Quantum bond vibrations in an acyclic C₁₄H₁₆ skeleton

In a Su–Schrieffer–Heeger model without Coulomb terms, 14 π electrons in all, each of spin ½, move on 14 carbon atoms, bonded along 1–2–3–4–5–6–7–8–9–10, 5–14, 7–12–13, 8–11. The one-electron matrix h has −t on each of the 13 bonds, and each t is the coordinate of its own untruncated oscillator, with the potential (t − 1)²/κ and the quantum ω. In units of an unstrained bond's hopping, κ = 0.6 and ω = 0.1. Enclose the ground energy E, counted from the free oscillators' zero-point energy.

Bounds are rounded outwards (lower ones down, upper ones up), and both terms of a bond's energy are rounded so as to lower it. The tables' gaps come from the printed numbers.

At t = 1, det(x + h) = x¹⁴ − 13x¹² + 63x¹⁰ − 143x⁸ + 157x⁶ − 78x⁴ + 16x² − 1. The occupied Hückel levels are −2.198, −1.864, −1.461, −1.275, −0.722, −0.551, −0.330, which before rounding give −16.801. A Lewis structure that doubles 1–2, 3–4, 5–14, 6–7, 8–11, 9–10, 12–13, at t = 1.6, gives E ≤ −7·2.6 = −18.2.

At any geometry the electrons' energy is at least −tr|X|, with X = h − μ, and tr|X| ≤ tr(A + XA⁻¹X)/2 for every matrix A > 0. That is quadratic in the t's, so H lies above a set of softened harmonic oscillators. For μ = 0 and a diagonal A, each atom adds −A/2. A bond gains −ct², with c the mean of 1/A on its two atoms, and its ground energy is −c/(1 − κc) + (ω/2)(√(1 − κc) − 1).
A = 2, as in McClelland's bound, gives E ≥ −14·1 − 13(0.7143 + 0.0082) = −23.3925. Better, take A = 1.5 on the five atoms with one bond, 2 on the six atoms with two bonds and 2.4 on the three atoms with three bonds:
three bonds of type 1–2: c = 7/12, 1 − κc = 13/20, energy −0.8975 − 0.0097
two bonds of type 1–3: c = 13/24, 1 − κc = 27/40, energy −0.8025 − 0.009
two bonds of type 2–2: c = 1/2, 1 − κc = 7/10, energy −0.7143 − 0.0082
five bonds of type 2–3: c = 11/24, 1 − κc = 29/40, energy −0.6322 − 0.0075
one bond of type 3–3: c = 5/12, 1 − κc = 3/4, energy −0.5556 − 0.0067
So E ≥ −(5·1.5 + 6·2 + 3·2.4)/2 − 3·0.9072 − 2·0.8115 − 2·0.7225 − 5·0.6397 − 1·0.5623 = −22.9004.

From above, relaxing the bonds to t = 1 + κp, with p the bond order, moves the levels to −2.93, −2.53, −2.06, −1.83, −1.19, −0.94, −0.62, at an elastic cost of 3.744. From the unrounded levels, that determinant gives E ≤ −20.463, and mixing in states with one phonon and one electron–hole pair gives E ≤ −20.493 (20 ms). The unrounded levels' HOMO–LUMO gap goes from 0.659 to 1.237. The tables give upper minus lower bound relative to the upper bound's gain over Hückel, here 3.692. The choice A = |X|, with μ at the Fermi level, makes the inequality exact at one geometry. At the relaxed one its diagonal is 1.42, 1.91, 1.79, 1.75, 2.19, 1.67, 2.06, 2.15, 1.88, 1.47, 1.33, 1.89, 1.44, 1.26. The first two rows are worked above, and each later bound is a separate certificate with a full matrix A.
A | E ≥ | gap
a number | −23.3925 | 79%
by number of bonds | −22.9004 | 65%
|X| with every t ≈ 1.39 | −21.176 | 18%
|X| at the relaxed geometry | −20.624 | 3.5%
optimized (5 ms) | −20.622 | 3.5%

At the relaxed geometry the comparison potential touches the true one and is convex, so for classical nuclei that geometry is the global minimum (to 10⁻⁶ in energy). The optimized A leaves frequencies of 0.62, 0.67, 0.68, 0.69, 0.72, 0.74, 0.75, 0.78, 0.81, 0.84, 0.84, 0.85, 0.86 times ω. Against the determinant it loses 0.159, 0.90% of that in the potential's minimum and 99.10% in zero-point energy, while the phonon admixture gains 0.030. Uncertified:
bonds | Hückel p | relaxed t | mean t in the lower bound
1–2 | 0.88 | 1.55 | 1.55
2–3 | 0.48 | 1.24 | 1.24
3–4 | 0.80 | 1.52 | 1.51
4–5 | 0.43 | 1.22 | 1.22
5–6 | 0.45 | 1.23 | 1.24
5–14 | 0.77 | 1.50 | 1.49
6–7 | 0.73 | 1.48 | 1.47
7–8 | 0.39 | 1.21 | 1.21
7–12 | 0.44 | 1.22 | 1.22
8–9 | 0.41 | 1.21 | 1.21
8–11 | 0.81 | 1.52 | 1.52
9–10 | 0.91 | 1.56 | 1.56
12–13 | 0.89 | 1.56 | 1.55

one change | range of relaxed t | E ≥, relaxed A | E ≥, optimized A | E ≤ | gap
ω = 0.03 | as above | −20.512 | −20.512 | −20.472 | 1.1%
ω = 0.3 | as above | −20.943 | −20.931 | −20.545 | 10%
ω = 0.5 | as above | −21.262 | −21.229 | −20.591 | 17%
ω = 1 | as above | −22.060 | −21.942 | −20.685 | 32%
κ = 0.1 | 1.04 to 1.09 | −17.434 | −17.434 | −17.406 | 4.6%
κ = 0.2 | 1.08 to 1.18 | −18.068 | −18.068 | −18.015 | 4.4%
κ = 0.3 | 1.11 to 1.28 | −18.704 | −18.704 | −18.629 | 4.1%
κ = 1.2 | 1.35 to 2.15 | −24.521 | −24.519 | −24.316 | 2.7%
κ = 1.5 | 1.40 to 2.44 | −26.498 | −26.495 | −26.267 | 2.4%